Building the Kantorovich potential of three atoms on 9 sites of a square lattice

A finite lattice model has three atoms, at most one per site. The sites are A (0,0), B (2,0), C (0,1), D (1,1), E (2,1), F (0,2), G (1,2), H (2,2), J (1,3):

  A   B
  C D E
  F G H
    J

The soft-core pair energy 100/(1 + r⁶/64) is rounded to w = 98, 89, 50, 34, 11, 6 at squared distances r² = 1, 2, 4, 5, 8, 10. The mean occupations are ρ = A 0.1, B 0.1, C 0.4, D 0.7, E 0.4, F 0.3, G 0.6, H 0.3, J 0.1. A plan is a mixture of configurations (lists of occupied sites) with these means, and V is the least mean repulsion of any plan. No quantum state with these occupations has less.

The pair energies are
   B  C  D  E  F  G  H  J
A 50 98 89 34 50 34 11  6
B    34 89 98 11 34 50  6
C       98 50 98 89 34 34
D          98 89 98 89 50
E             34 89 98 34
F                98 50 89
G                   98 98
H                      89

Given any potential u on the sites, call a configuration's repulsion minus its sum of u its net energy. If c is the lowest of the 84 net energies, averaging gives V ≥ c + Σ u_i ρ_i. Start from u = 0. The lowest configuration is ABJ, so V ≥ c = 50 + 6 + 6 = 62.

If every lowest configuration has at most k atoms in a set S, but ρ(S) > k, raising u on S by δ gains δ(ρ(S) − k), until a fuller configuration ties. Each step scans many sets for an S with a large gain. It lists the configurations that are lowest, then one that ties with them soonest and its present net energy. A site written twice counts double, and is raised by 2δ.
1. S = DG has ρ = 1.3 but gets none from ABJ. ABG has 1 there, at 118, so δ = 56. Now u = (0, 0, 0, 56, 0, 0, 56, 0, 0), c = 62, V ≥ 134.8.
2. S = CDEG has ρ = 2.1 but gets at most 1 from ABG, ABJ. AEG has 2 there, at 157 − 56 = 101, so δ = 39. Now u = (0, 0, 39, 95, 39, 0, 95, 0, 0), c = 23, V ≥ 177.7.
3. S = CDEFGH has ρ = 2.7 but gets at most 2 from ABG, AEG, BCG. CEG has 3 there, at 228 − 39 − 39 − 95 = 55, so δ = 32. Now u = (0, 0, 71, 127, 71, 32, 127, 32, 0), c = −41, V ≥ 200.1.
4. S = FH has ρ = 0.6 but gets none from AEG, BCG, CEG. AGH has 1 there, at 143 − 127 − 32 = −16, so δ = 25. Now u = (0, 0, 71, 127, 71, 57, 127, 57, 0), c = −41, V ≥ 215.1.
5. S = DFHJ has ρ = 1.4 but gets at most 1 from AEG, AGH, BCG, BFG, CEG. CDH has 2 there, at 221 − 71 − 127 − 57 = −34, so δ = 7. Now u = (0, 0, 71, 134, 71, 64, 127, 64, 7), c = −48, V ≥ 217.9.
6. S = J has ρ = 0.1 but gets none from AGH, BFG, CDH, DEF. CEJ has 1 there, at 118 − 71 − 71 − 7 = −31, so δ = 17. Now u = (0, 0, 71, 134, 71, 64, 127, 64, 24), c = −48, V ≥ 219.6.
7. S = DGJ has ρ = 1.4 but gets 1 from AGH, BFG, CDH, CEJ, DEF. CDG has 2 there, at 285 − 71 − 134 − 127 = −47, so δ = 1. Now u = (0, 0, 71, 135, 71, 64, 128, 64, 25), c = −49, V ≥ 220.
8. S = CDEFFGGHHJJ has ρ = 4.1 but gets 4 from AGH, BFG, CDG, CDH, CDJ, CEJ, DEF, DEG, DEJ. CGH has 5 there, at 221 − 71 − 128 − 64 = −42, so δ = 7. Now u = (0, 0, 78, 142, 78, 78, 142, 78, 39), c = −77, V ≥ 220.7.

The lowest configurations can now be mixed into ρ, and such a plan attains the bound:
probability | configuration | repulsion | sum of u
0.2 | CDG | 98 + 89 + 98 = 285 | 362
0.2 | DEF | 98 + 89 + 34 = 221 | 298
0.1 | AGH | 34 + 11 + 98 = 143 | 220
0.1 | BFG | 11 + 34 + 98 = 143 | 220
0.1 | CDH | 98 + 34 + 89 = 221 | 298
0.1 | CEJ | 50 + 34 + 34 = 118 | 195
0.1 | DEG | 98 + 98 + 89 = 285 | 362
0.1 | DGH | 98 + 89 + 98 = 285 | 362
Hence V = 0.2·285 + 0.2·221 + 0.1·143 + 0.1·143 + 0.1·221 + 0.1·118 + 0.1·285 + 0.1·285 = 220.7, which is 83.72 below the mean field, Σ_{i<j} w_ij ρ_i ρ_j = 304.42. Relative to that 83.72, the gap was 190% initially, 51% after step 2, 6.7% after step 4, 1.3% after step 6 and 0.84% after step 7.

Since c doesn't depend on ρ, the same u is a tangent bound for every other density:
charge moved | tangent bound | exact | an optimal plan
0.1 from A to F | 220.7 + 0.1·78 = 228.5 | 228.5 | 0.3 DEF + 0.2 CDG + 0.2 DGH + 0.1 BFG + 0.1 CEJ + 0.1 CGH
0.3 from E to G | 220.7 + 0.3·64 = 239.9 | 239.9 | 0.3 CDG + 0.2 DGH + 0.1 AGH + 0.1 BFG + 0.1 CDJ + 0.1 DFG + 0.1 EFG
0.3 from F to G | 220.7 + 0.3·64 = 239.9 | 241.3 | 0.3 DEG + 0.2 CDG + 0.2 DGH + 0.1 AGH + 0.1 BCG + 0.1 CEJ
0.3 from G to C | 220.7 − 0.3·64 = 201.5 | 206.8 | 0.3 CDH + 0.2 DEF + 0.1 AEG + 0.1 BCG + 0.1 CDG + 0.1 CDJ + 0.1 CEF